The first electron miniband of a nonpolar ZnO/MgZnO superlattice with four layers in 7.7 nm

At zero in-plane momentum, an electron's envelope u(z) has H = −(d/dz) p (d/dz) + V, with p = (38.1/m) meV nm² for a relative mass m. These model layers repeat without end:

layer | material | d (nm) | V (meV) | m
1 | Mg0.3Zn0.7O | 0.5 | 420 | 0.3
2 | ZnO | 3.5 | 0 | 0.24
3 | Mg0.3Zn0.7O | 1.2 | 420 | 0.3
4 | ZnO | 2.5 | 0 | 0.24

Enclose miniband 1 for all Bloch vectors, in meV.

All bounds are rounded outwards (lower ones down, upper ones up). Widths, gaps and percentages come from the printed bounds.

A free (Neumann) cut lets u jump, so it can only lower the levels. A hard (Dirichlet) one forces u = 0, and can only raise them. Neither leaves any dependence on the Bloch vector. Cutting all four interfaces leaves boxes with levels V + p(jπ/d)², from j = 0 if free and j = 1 if hard. Here p ≈ 127, 159, 127, 159 and pπ²/d² ≈ 5014, 128, 870, 251. Rounded outwards, the free levels start 0, 0 and the hard ones 128, 251.

Cutting through the middles of layers 1 and 3 leaves two wells.

between layers | lowest free levels ≥ | lowest hard levels ≤
1 and 3 | 46.5, 203.8 | 83.3, 333.7
3 and 1 | 69.7 | 140.7

Sorted, these put miniband 1 in [46.5, 83.3] and miniband 2 above 69.7, which doesn't separate them.

Each level is certified by a count. A layer's solution with end values u and w gives ⟨H − E⟩ = a(u² + w²) − 2buw, where q = √(|E − V|/p), a = pq cot qd and b = pq/sin qd (hyperbolic if E < V). Adding these forms gives an exact Schur complement, a cyclic matrix in which neighbouring interfaces couple by −b (the last by +b if u is antiperiodic). So the levels below E number Σ ⌊qd/π⌋, over layers with E > V, plus that matrix's negative pivots (Wittrick–Williams).

By Floquet theory the bottom of miniband 1 is the first periodic level. At E = 53.3, with p and q unrounded in the later columns:

layer | E − V | q | qd | a | b
1 | −366.7 | 1.6992 | 0.850 | 312.364 | 225.833
2 | 53.3 | 0.5794 | 2.028 | −45.258 | 102.517
3 | −366.7 | 1.6992 | 2.039 | 223.240 | 57.141
4 | 53.3 | 0.5794 | 1.449 | 11.297 | 92.677

From the interface before layer 1, the diagonal is 323.661, 267.106, 177.982, 234.537 and the corner entry −92.677. These rounded entries have pivots 324, 110, 82.0, 1.0, of the same signs as the exact ones, so the count is 0 + 0 = 0 and the bottom is above 53.3.

The top of miniband 1 is the first antiperiodic level. At E = 59.3:

layer | E − V | q | qd | a | b
1 | −360.7 | 1.6853 | 0.843 | 311.45 | 226.26
2 | 59.3 | 0.6112 | 2.139 | −61.96 | 115.12
3 | −360.7 | 1.6853 | 2.022 | 221.66 | 57.66
4 | 59.3 | 0.6112 | 1.528 | 4.16 | 97.11

From the interface before layer 1, the diagonal is 315.61, 249.49, 159.70, 225.82 and the corner entry 97.11. These rounded entries have pivots 316, 87.3, 7.9, −7.9, of the same signs as the exact ones, so the count is 0 + 1 = 1 and the top is below 59.3.

Bisecting on the same count gives the levels for each choice of cut:

cut at | bottom ≥ | top ≤ | excess over the last row's width | time
every interface | 0 | 128 | 2051% | –
every barrier | 46.5 | 83.3 | 518% | 0.1 s
middle of layer 1 only | 49.0 | 76.5 | 362% | 57 ms on average
middle of layer 2 only | 50.4 | 92.8 | 613% | –
middle of layer 3 only | 52.77 | 60.20 | 25% | –
middle of layer 4 only | 50.7 | 63.0 | 107% | –
no cut | 53.33 | 59.28 | – | 56 ms

The free cut in layer 1 loses about 4.3 at the bottom. Adding γu² just after it and subtracting γu² just before it changes nothing in the uncut crystal, but makes the bound 51.92 at γ = 23, 53.33 at γ = 45 and 37.64 at γ = 90 meV nm. These γ are chosen from the uncut crystal's edge state, as about half, once and twice its p(du/dz)/u ≈ 45.1 there.

With no cut, the bottom is also at most 53.34 and the top at least 59.27, so the width lies in [5.93, 5.95]. Miniband 2 starts in [99.22, 99.23], so the gap above lies in [39.94, 39.96].